Matching powers in a factorization for a sextic single well

(a) A particle on the line has H = −d²/dx² + V with V = x⁶ + x⁴ + 2x³ − 11x²/4 + x (ħ²/2m = 1). E₀ is its lowest energy. Choose the factorization so as to cancel as much of V as possible. Does it give E₀ exactly?
(b) As in (a), with V = x⁶ + 4x⁴ + 2x³ + x² + 4x.
(c) As in (a), with V = x⁶ + 6x⁴ + 2x³ + 6x² + 6x.

Bounds are rounded outwards (lower ones down, upper ones up). Percentages come from the rounded numbers as printed.

(a) For real W(x), integrating ‖ψ′ + Wψ‖² by parts gives H = A†A + U, with A = d/dx + W and U = V + W′ − W². As A†A ≥ 0, E₀ ≥ inf U, and a number lies under U if the difference can be written with no negative term. Take W = ax³ + bx² + kx + s, and cancel the coefficients in U of
  x⁶: 1 − a² = 0, take a = 1
  x⁵: −2ab = −2b = 0, so b = 0
  x⁴: −2ak − b² + 1 = 1 − 2k = 0, so k = 1/2
  x³: −2as − 2bk + 2 = 2 − 2s = 0, so s = 1

With W = x³ + x/2 + 1,
  W′ = 3x² + 1/2 and W² = x⁶ + x⁴ + 2x³ + x²/4 + x + 1
  U = −1/2
is constant. A annihilates χ = exp(−∫W), and χ = e^(−x⁴/4 − x²/4 − x) has finite energy. So E₀ = −1/2 exactly.

For comparison: take ψ = φ = e^(−(x + 1/2)²), so that ψ′/φ = −2x − 1. Averaging over the normalized φ², x is Gaussian with mean −1/2 and variance 1/4, so ⟨x⟩ = −1/2, ⟨x²⟩ = 1/2, ⟨x³⟩ = −1/2, ⟨x⁴⟩ = 5/8 and ⟨x⁶⟩ = 19/16. Then
  kinetic = ⟨4x² + 4x + 1⟩ = 2 − 2 + 1 = 1
  potential = ⟨x⁶ + x⁴ + 2x³ − 11x²/4 + x⟩ = 19/16 + 5/8 − 1 − 11/8 − 1/2 = −17/16
and E₀ ≤ 1 − 17/16 = −1/16 < −0.06. That is too high by 13% of the zero-point energy (3.36).

(b) Take W = ax³ + bx² + kx + s, and cancel the coefficients in U of
  x⁶: 1 − a² = 0, take a = 1
  x⁵: −2ab = −2b = 0, so b = 0
  x⁴: −2ak − b² + 4 = 4 − 2k = 0, so k = 2
  x³: −2as − 2bk + 2 = 2 − 2s = 0, so s = 1

With W = x³ + 2x + 1,
  W′ = 3x² + 2 and W² = x⁶ + 4x⁴ + 2x³ + 4x² + 4x + 1
  U = 1
is constant. A annihilates χ = exp(−∫W), and χ = e^(−x⁴/4 − x² − x) has finite energy. So E₀ = 1 exactly.

For comparison: take ψ = φ = e^(−3(x + 1/3)²/2), so that ψ′/φ = −3x − 1. Averaging over the normalized φ², x is Gaussian with mean −1/3 and variance 1/6, so ⟨x⟩ = −1/3, ⟨x²⟩ = 5/18, ⟨x³⟩ = −11/54, ⟨x⁴⟩ = 67/324 and ⟨x⁶⟩ = 1403/5832. Then
  kinetic = ⟨9x² + 6x + 1⟩ = 5/2 − 2 + 1 = 3/2
  potential = ⟨x⁶ + 4x⁴ + 2x³ + x² + 4x⟩ = 1403/5832 + 67/81 − 11/27 + 5/18 − 4/3 = −2305/5832
and E₀ ≤ 3/2 − 2305/5832 = 6443/5832 < 1.105. That is too high by 3.6% of the zero-point energy (2.94).

(c) Take W = ax³ + bx² + kx + s, and cancel the coefficients in U of
  x⁶: 1 − a² = 0, take a = 1
  x⁵: −2ab = −2b = 0, so b = 0
  x⁴: −2ak − b² + 6 = 6 − 2k = 0, so k = 3
  x³: −2as − 2bk + 2 = 2 − 2s = 0, so s = 1

With W = x³ + 3x + 1,
  W′ = 3x² + 3 and W² = x⁶ + 6x⁴ + 2x³ + 9x² + 6x + 1
  U = 2
is constant. A annihilates χ = exp(−∫W), and χ = e^(−x⁴/4 − 3x²/2 − x) has finite energy. So E₀ = 2 exactly.

For comparison: take ψ = φ = e^(−15(x + 1/4)²/8), so that ψ′/φ = −15x/4 − 15/16. Averaging over the normalized φ², x is Gaussian with mean −1/4 and variance 2/15, so ⟨x⟩ = −1/4, ⟨x²⟩ = 47/240, ⟨x³⟩ = −37/320, ⟨x⁴⟩ = 2059/19200 and ⟨x⁶⟩ = 86273/921600. Then
  kinetic = ⟨225x²/16 + 225x/32 + 225/256⟩ = 705/256 − 225/128 + 225/256 = 15/8
  potential = ⟨x⁶ + 6x⁴ + 2x³ + 6x² + 6x⟩ = 86273/921600 + 2059/3200 − 37/160 + 47/40 − 3/2 = 6665/36864
and E₀ ≤ 15/8 + 6665/36864 = 75785/36864 < 2.056. That is too high by 1.6% of the zero-point energy (3.42).